Casimir inequalities for a spin-1 Heisenberg strip with one site, one triangle and five squares per cell

Each site n ∈ ℤ has a spin Sₙ of length 1 (ħ = 1), and

H = Σₙ [Sₙ·Sₙ₊₂ − 4 (Sₙ·Sₙ₊₃ + Sₙ·Sₙ₊₄)].

Bound the ground-state energy per site, e, in exact rationals by adding angular momenta.

Bounds are rounded outwards (lower ones down, upper ones up). The gap and percentages come from the printed bounds.

Averaged over n, let x = ⟨Sₙ·Sₙ₊₂⟩, y = ⟨Sₙ·Sₙ₊₃⟩ and z = ⟨Sₙ·Sₙ₊₄⟩, so that e = x − 4y − 4z. A block here is two groups of spins, with one coupling inside each and one between them. The pairs in a group of total length A add up to [A(A + 1) − Σs(s + 1)]/2, and groups of lengths A ≥ B have a scalar product in [−B(A + 1), AB]. A block's lowest level is a linear inequality on the means, and a linear program combines these.

Single bonds give x ≥ −2, y ≤ 1 and z ≤ 1, so e ≥ −2 − 4 − 4 = −10.

Blocks of three spins:
- S₃·(S₁ + S₅) ≥ −1×(2 + 1), so x ≥ −3/2 (the last optimum had −2).
Then e = x − 4y − 4z ≥ −3/2 − 4 − 4 = −19/2 = −9.5. An optimal point is x = −3/2, y = 1, z = 1. Such blocks of four, five or six gain nothing in x, y and z alone.

Bring in the uncoupled p = ⟨Sₙ·Sₙ₊₁⟩, which must cancel in the end:
- Of the 12 choices of length for S₁ + S₃ + S₅ and S₂ + S₄, −3 (S₂ + S₄)·(S₁ + S₃ + S₅) + 2 (S₁·S₃ + S₁·S₅ + S₃·S₅) + 2 S₂·S₄ is least at (0, 0), (2, 2) and (3, 2), the first giving 0 − 6 − 4 = −10, so 3x − 3y + z − 6p ≥ −5.
- With S₂ + S₄ of length 0, 1 or 2, −S₁·(S₂ + S₄) + S₂·S₄ is at least 0 − 2 = −2, −1 − 1 = −2 or −2 + 1 = −1, so x − y − p ≥ −2.
- With S₁ + S₂ of length 0, 1 or 2, −2 S₅·(S₁ + S₂) + S₁·S₂ is at least 0 − 2 = −2, −2 − 1 = −3 or −4 + 1 = −3, so −2y − 2z + p ≥ −3.
Then e = (1/6)(3x − 3y + z − 6p) + (1/2)(x − y − p) + (3/2)(−2y − 2z + p) − (7/6)z ≥ −5/6 − 1 − 9/2 − 7/6 = −15/2 = −7.5. An optimal point is x = −3/2, y = 1/2, z = 1, p = 0.

All two-group blocks of up to six among nine consecutive spins, with 8 unknowns, give e ≥ −7.2873 from 8 inequalities, a separate certificate that is not printed. The uncoupled p was picked with hindsight, by trying subsets of the means in this program's certificate.

From above, take products of blocks in which two groups at full length are coupled to their least total spin. The projection theorem gives the moments, and a bond between blocks has their product. Periods of 1, 2, 3, 4 and 6 sites were searched.
- Single spins, repeated every site: point S₁ up. Then x = 1, y = 1 and z = 1, so e ≤ −7.
- Pairs: nothing lower was found.
- Up to four spins: nothing lower was found.

Numerically, locally translation-invariant density matrices on 6 spins certify e ≥ −7.00001 (0.3 s), and a matrix-product state of bond dimension 2 certifies e ≤ −6.99999 (0.1 s). The gap between the rational bounds −7.2873 (from all two-group blocks) and −7 is 0.2873, about 4.1% of |e| ≈ 7. The last block state's energy is within 0.00001 of e.

The matrix-product state has x = 1.000, y = 1.000, z = 1.000 and p = 1.000 (uncertified). Its excess over −15/2 is the sum of each inequality's slack times its multiplier:

inequality | slack | multiplier | product
3x − 3y + z − 6p ≥ −5 | 0.000 | 1/6 | 0.000
x − y − p ≥ −2 | 1.000 | 1/2 | 0.500
−2y − 2z + p ≥ −3 | 0.000 | 3/2 | 0.000
z ≤ 1 | 0.000 | 7/6 | 0.000

These products, from the rounded means, add up to 0.500.